Young-diagram inequalities for an SU(3) strip with three sites, three triangles and three squares per cell

For each n ∈ ℤ, the sites aₙ, bₙ and cₙ have three states (colours), P swaps two sites, and

H = Σₙ [2 [P(aₙ, bₙ) + P(bₙ, cₙ) + P(aₙ, aₙ₊₁) + P(cₙ, cₙ₊₁) + P(bₙ, bₙ₊₁) + P(cₙ, aₙ₊₁)] + P(aₙ, cₙ)].

Bound the ground-state energy per cell, e, in exact rationals.

Bounds and percentage ranges are rounded outwards (lower ends down, upper ends up), but values after ≈ are rounded to the nearest. The gap and percentages come from the printed bounds.

Averaged over n, let x = ⟨P(aₙ, bₙ) + P(bₙ, cₙ)⟩/2, y = ⟨P(aₙ, cₙ)⟩, z = ⟨P(aₙ, aₙ₊₁) + P(cₙ, cₙ₊₁)⟩/2, u = ⟨P(bₙ, bₙ₊₁)⟩ and v = ⟨P(cₙ, aₙ₊₁)⟩, so that e = 4x + y + 4z + 2u + 2v. A block here is two groups of sites, with one coupling inside each and one between them. The sum P(A) of all swaps in a group equals Σ(column − row) over the boxes of its Young diagram, which has at most three rows and is written by row lengths. The swaps across are P(A; B) = P(A ∪ B) − P(A) − P(B), and α⊗β → γ gives the diagrams of A, B and A ∪ B. A block's lowest level, averaged over its images under the lattice's symmetries, is a linear inequality on the means, and a linear program combines these.

Single bonds give x ≥ −1, y ≥ −1, z ≥ −1, u ≥ −1 and v ≥ −1, so e ≥ −4 − 1 − 4 − 2 − 2 = −13. Such blocks of three gain nothing in x, y, z, u and v alone.

Blocks of four sites:
- P(a₁, b₂; b₁, a₂) is least for [11]⊗[2] → [211], at −2 + 1 − 1 = −2, tied with [2]⊗[11] → [211] and [2]⊗[2] → [22], so 2x + z + u ≥ −2 (the last optimum had −4).
- P(b₁, a₂; c₁, b₂) is least for [11]⊗[2] → [211], at −2 + 1 − 1 = −2, tied with [2]⊗[11] → [211] and [2]⊗[2] → [22], so 2x + u + v ≥ −2 (was −4).
- P(a₁, c₂; c₁, a₂) is least for [11]⊗[2] → [211], at −2 + 1 − 1 = −2, tied with [2]⊗[11] → [211] and [2]⊗[2] → [22], so y + z ≥ −1 (was −2).
- P(c₁, a₃; a₂, c₂) is least for [11]⊗[2] → [211], at −2 + 1 − 1 = −2, tied with [2]⊗[11] → [211] and [2]⊗[2] → [22], so z + v ≥ −1 (was −2).
Then e = (3/2)(2x + z + u) + (1/2)(2x + u + v) + (y + z) + (3/2)(z + v) ≥ −3 − 1 − 1 − 3/2 = −13/2 = −6.5. An optimal point is x = −1/3, y = −1/2, z = −1/2, u = −5/6, v = −1/2.

Blocks of five sites:
- 2P(c₁, b₂, a₃; a₂, c₂) + P(a₂, c₂) is least for [21]⊗[2] → [221], at 2(−2 − 0 − 1) + 1 = −5, tied with [3]⊗[11] → [311], so 4x + y + 4z + 4v ≥ −5 (was −35/6).
- P(b₁, a₂, c₂, b₃; b₂) is least for [22]⊗[1] → [221], at −2 − 0 = −2, tied with [31]⊗[1] → [311], so x + u ≥ −1 (was −7/6).
Then e = (1/5)(4x + y + 4z + 4v) + (6/5)(2x + z + u) + (4/5)(x + u) + (4/5)(y + z) + (6/5)(z + v) ≥ −1 − 12/5 − 4/5 − 4/5 − 6/5 = −31/5 = −6.2. An optimal point is x = −1/5, y = −1/5, z = −4/5, u = −4/5, v = −1/5.

Blocks of six sites:
- P(a₁, c₁, b₂, c₂, a₃; a₂) is least for [32]⊗[1] → [321], at 0 − 2 = −2, tied with [41]⊗[1] → [411], so x + y + 2z + v ≥ −2 (was −11/5).
Then e = (x + y + 2z + v) + (2x + z + u) + (x + u) + (z + v) ≥ −2 − 2 − 1 − 1 = −6. An optimal point is x = 0, y = 0, z = −1, u = −1, v = 0.

All two-group blocks of up to six among seven consecutive sites (ordered a₁, b₁, c₁, a₂, …), with 12 unknowns, stay at −6.

From above, take products of antisymmetrized blocks. A swap is −1 inside one, and between blocks its mean is the chance of equal colours. Periods of 1, 2, 3 and 4 cells were searched.
- Single sites, repeated every three cells: give colour 1 to a₁, c₂, b₃, colour 2 to b₁, a₂, c₃ and colour 3 to c₁, b₂, a₃. Then x = 0, y = 0, z = 0, u = 0 and v = 0, so e ≤ 0.
- Pairs, repeated every three cells: antisymmetrize a₁a₂ in colours {1, 2}, c₂c₃ in colours {1, 2} and b₃b₄ in colours {1, 2}; give colour 3 to c₁, b₂, a₃. Then x = (2×1/2 + 4×0)/6 = 1/6, y = (2×0 + 1/2)/3 = 1/6, z = (−2×1 + 4×0)/6 = −1/3, u = (2×0 − 1)/3 = −1/3 and v = (2×0 + 1/2)/3 = 1/6, so e ≤ −5/6 ≈ −0.8333.
- Up to three sites, repeated every cell: antisymmetrize a₁b₁c₁ in a singlet. Then x = −1, y = −1, z = 1/3, u = 1/3 and v = 1/3, so e ≤ −7/3 ≈ −2.3333.

Numerically, weighted clusters of 9 sites certify e ≥ −5.106 (1 s for the best cluster tried), and a matrix-product state of bond dimension 32 certifies e ≤ −4.130 (5 s). The gap between the rational bounds −6 and −7/3 is 3.67, about 43% of the best upper bound's depth below the infinite-temperature energy of 13/3. By the numerical bounds, the rational lower bound's own error is 24 to 51% of that gap.

The matrix-product state has x = −0.510, y = −0.661, z = −0.118, u = −0.294 and v = −0.185 (uncertified).

With coupling J on the x, z, u and v bonds, e = 2Jx + y + 2Jz + Ju + Jv. The inequalities above give:

J | optimal x, y, z, u, v | e ≥
0 to 1 | −1/2, −1, 0, −1/2, −1/2 | −1 − 2J
1 to 4 | 0, 0, −1, −1, 0 | −3J